Driven two-mode Jaynes–Cummings model: which of two sectors lies lower

A doublet (σz = ±1, σ₊ = σ₋† = |↑⟩⟨↓|) couples to untruncated oscillators a and b. In units of a's quantum,
H = a†a + b†b + σz + 0.6(abσ₊ + a†b†σ₋) + 1.5(σ₊ + σ₋).
E₁ is the lowest energy among the states that H connects to |0,0,↓⟩ (no quanta in a, none in b), and E₂ the same for |1,0,↓⟩. Enclose E₂ − E₁.

Bounds are rounded outwards (lower ones down, upper ones up), and pivots are rounded down. Gaps come from the printed numbers.

First sector. abσ₊ annihilates |0,0,↓⟩, and σ₊ and a†b†σ₋ alternately generate |0,0,↓⟩, |0,0,↑⟩, |1,1,↓⟩, |1,1,↑⟩, |2,2,↓⟩, …. In this chain d(n) = ⟨n|H|n⟩ and β(n) = ⟨n−1|H|n⟩², counting sites from 0.
|j,j,↓⟩: d(2j) = j + j − 1 = 2j − 1, β(2j) = 0.36j².
|j,j,↑⟩: d(2j+1) = j + j + 1 = 2j + 1, β(2j+1) = 2.25.
Thus d = −1, 1, 1, 3, 3, 5, 5, 7, … and β = 0, 2.25, 0.36, 2.25, 1.44, 2.25, 3.24, 2.25, ….

Second sector. abσ₊ annihilates |1,0,↓⟩, and σ₊ and a†b†σ₋ alternately generate |1,0,↓⟩, |1,0,↑⟩, |2,1,↓⟩, |2,1,↑⟩, |3,2,↓⟩, ….
|j+1,j,↓⟩: d(2j) = (j+1) + j − 1 = 2j, β(2j) = 0.36j(j+1).
|j+1,j,↑⟩: d(2j+1) = (j+1) + j + 1 = 2j + 2, β(2j+1) = 2.25.
Thus d = 0, 2, 2, 4, 4, 6, 6, 8, … and β = 0, 2.25, 0.72, 2.25, 2.16, 2.25, 4.32, 2.25, ….

In the first sector, ψ = (20, −11, 3, −1) has Σψ² = 531 and Σdψ² = −400 + 121 + 9 + 3 = −267, and the links subtract 2(220√2.25 + 33√0.36 + 3√2.25) ≥ 708.6, so ⟨H⟩ ≤ (−267 − 708.6)/531 ≤ −1.837. For any weight q > 0, a link can lower the energy by at most qψ(n)² + (β/q)ψ(n−1)², by a completed square. So H ≥ diag R, with R(n) = d(n) − q(n) − β(n+1)/q(n+1) and q(0) = 0. In the second sector, q(2j) = 1.25(j+1) and q(2j+1) = 4 give, for n ≥ 1,
R(2j) = 2j − 1.25(j+1) − 0.5625 = 0.75j − 1.8125,
R(2j+1) = 2j + 2 − 4 − 0.288(j+1) = 1.712j − 2.288.
Beyond site 3, R(n) ≥ R(4) = −0.3125 ≥ x = −0.877, so there the pivots of H − x, eliminated inwards by p(n) = d(n) − x − β(n+1)/p(n+1), are at least q(n). From q(4) = 3.75, rounding down:
p(3): 4.877 − 2.16/3.75 → 4.301
p(2): 2.877 − 2.25/4.301 → 2.353
p(1): 2.877 − 0.72/2.353 → 2.571
p(0): 0.877 − 2.25/2.571 → 0.001
All are positive, so E₂ ≥ −0.877 > −1.837 ≥ E₁.

Conversely, for E₂, ψ = (20, −12, 4, −1) has Σψ² = 561 and Σdψ² = 288 + 32 + 4 = 324, and the links subtract 2(240√2.25 + 48√0.72 + 4√2.25) ≥ 813.45, so ⟨H⟩ ≤ (324 − 813.45)/561 ≤ −0.872. For E₁, q(2j) = 1.6j and q(2j+1) = 4 give
R(2j) = 2j − 1 − 1.6j − 0.5625 = 0.4j − 1.5625,
R(2j+1) = 2j + 1 − 4 − 0.225(j+1) = 1.775j − 3.225.
Beyond site 3, R(n) ≥ R(4) = −0.7625 ≥ x = −1.84, and from q(4) = 3.2:
p(3): 4.84 − 1.44/3.2 → 4.39
p(2): 2.84 − 2.25/4.39 → 2.327
p(1): 2.84 − 0.36/2.327 → 2.685
p(0): 0.84 − 2.25/2.685 → 0.002
Hence 0.96 ≤ E₂ − E₁ ≤ −0.872 + 1.84 = 0.968.

With more digits, and the two gaps' sum relative to the splitting of about 0.963:
last site kept | E₁ | E₂ | both gaps/splitting | decided | time
1 | [−1.856, −1.802] | [−1.07, −0.80] | 0.34 | yes | 4 ms
2 | [−1.8393, −1.8318] | [−0.877, −0.861] | 0.024 | yes | 4 ms
3 | [−1.83842, −1.83769] | [−0.8757, −0.8737] | 0.0028 | yes | 5 ms
4 | [−1.838219, −1.838151] | [−0.87536, −0.87513] | 3.1e-4 | yes | 4 ms
5 | [−1.8381929, −1.8381885] | [−0.875274, −0.875255] | 2.4e-5 | yes | 5 ms
So 0.962914 ≤ E₂ − E₁ ≤ 0.962938 from the last row, against 1 without the coupling. The last row's upper states have ⟨a†a⟩ ≈ 0.0173, ⟨b†b⟩ ≈ 0.0173 and ⟨σz⟩ ≈ −0.529, against ⟨a†a⟩ ≈ 1.04, ⟨b†b⟩ ≈ 0.0360 and ⟨σz⟩ ≈ −0.503 (uncertified).

With the couplings scaled by λ:
λ | E₂ − E₁
0.25 | [0.999, 1.000]
0.5 | [0.995, 0.996]
0.75 | [0.983, 0.984]
1 | [0.962, 0.963]
1.25 | [0.933, 0.934]
1.5 | [0.895, 0.896]
2 | [0.794, 0.795]